Rabi model: lowest level of a sector

A doublet (σz = ±1, σ₊ = σ₋† = |↑⟩⟨↓|) couples to an untruncated oscillator a. In units of a's quantum,
H = a†a + σz + 0.4(a + a†)(σ₊ + σ₋).
Enclose the lowest energy E among the states that H connects to |0,↓⟩ (no quanta).

Bounds are rounded outwards (lower ones down, upper ones up). Gaps, misses and percentage errors come from the printed numbers.

aσ₊ annihilates |0,↓⟩, and a†σ₊ and a†σ₋ alternately generate |0,↓⟩, |1,↑⟩, |2,↓⟩, |3,↑⟩, |4,↓⟩, …. In this chain d(n) = ⟨n|H|n⟩ and β(n) = ⟨n−1|H|n⟩², counting sites from 0.
|2j,↓⟩: d(2j) = 2j − 1, β(2j) = 0.16(2j).
|2j+1,↑⟩: d(2j+1) = (2j+1) + 1 = 2j + 2, β(2j+1) = 0.16(2j+1).
Thus d = −1, 2, 1, 4, 3, 6, 5, 8, … and β = 0, 0.16, 0.32, 0.48, 0.64, 0.8, 0.96, 1.12, ….

For any weight q > 0, a link can lower the energy by at most qψ(n)² + (β/q)ψ(n−1)², by a completed square. So H ≥ diag R, with R(n) = d(n) − q(n) − β(n+1)/q(n+1) and q(0) = 0. The weights q(2j) = 2j and q(2j+1) = 2j+1 give
R(2j) = 2j − 1 − 2j − 0.16 = −1.16,
R(2j+1) = 2j + 2 − (2j+1) − 0.16 = 0.84.
So R = −1.16, 0.84, −1.16, 0.84, −1.16, … and E ≥ R(0) = −1.16.

Now keep sites 0 to 3 exact. For the tail, q(2j) = 0.8(2j) and q(2j+1) = 0.8(2j+1) give
R(2j) = 2j − 1 − 0.8(2j) − 0.2 = 0.4j − 1.2,
R(2j+1) = 2j + 2 − 0.8(2j+1) − 0.2 = 0.4j + 1.
Beyond site 3, R(n) ≥ R(4) = −0.4 ≥ x = −1.0555, so there the pivots of H − x, eliminated inwards by p(n) = d(n) − x − β(n+1)/p(n+1), are at least q(n). From q(4) = 3.2, rounding down:
p(3): 5.0555 − 0.64/3.2 → 4.8555
p(2): 2.0555 − 0.48/4.8555 → 1.9566
p(1): 3.0555 − 0.32/1.9566 → 2.8919
p(0): 0.0555 − 0.16/2.8919 → 0.0001
All are positive, so E ≥ −1.0555. The state ψ = (100, −14, 4, −1) has Σψ² = 10213 and Σdψ² = −10000 + 392 + 16 + 4 = −9588, and the links subtract 2(1400√0.16 + 56√0.32 + 4√0.48) ≥ 1188.8, so ⟨H⟩ ≤ (−9588 − 1188.8)/10213 ≤ −1.0552.

The coupling lowers the level by S = d(0) − E ≈ 0.0553. Each row is a separate certificate, whose pivots keep more digits than the worked ones.
last site kept | lower (pivots) | upper (chain cut there) | gap/S | time
1 | −1.0561 | −1.0524 | 0.067 | 3 ms
2 | −1.05550 | −1.05518 | 0.0058 | 3 ms
3 | −1.0553295 | −1.0553233 | 1.1e-4 | 3 ms
4 | −1.05532837 | −1.05532811 | 4.7e-6 | 3 ms
5 | −1.0553282578 | −1.0553282535 | 7.8e-8 | 3 ms

The bound −1.16 misses by 189% of S, of which 36% is ⟨R⟩ − R(0) and 64% the dropped squares. Uncertified, ⟨a†a⟩ ≈ 0.0220 and ⟨σz⟩ ≈ −0.962.

Second-order perturbation theory about site 0 gives −1 − 0.16/3 ≈ −1.05333, which is too high by 3.6% of S. Fourth order adds (0.16/3²)(0.16/3 − 0.32/2) ≈ −0.00190, and the sum, −1.05523, is too high by 0.18% of S. Without the odd links (rotating-wave approximation) the lowest level is the unpaired |0,↓⟩, at −1, which is too high by 100% of S.

With the couplings scaled by λ, new round weights, and the miss and S taken from each row's upper bound:
λ | bound from the least R | E | its miss/S
0.25 | −1.01000 | [−1.00335, −1.00334] | 199%
0.5 | −1.0400 | [−1.0135, −1.0134] | 199%
1.5 | −1.360 | [−1.131, −1.130] | 177%
2 | −1.640 | [−1.251, −1.250] | 156%
3 | −2.440 | [−1.722, −1.721] | 100%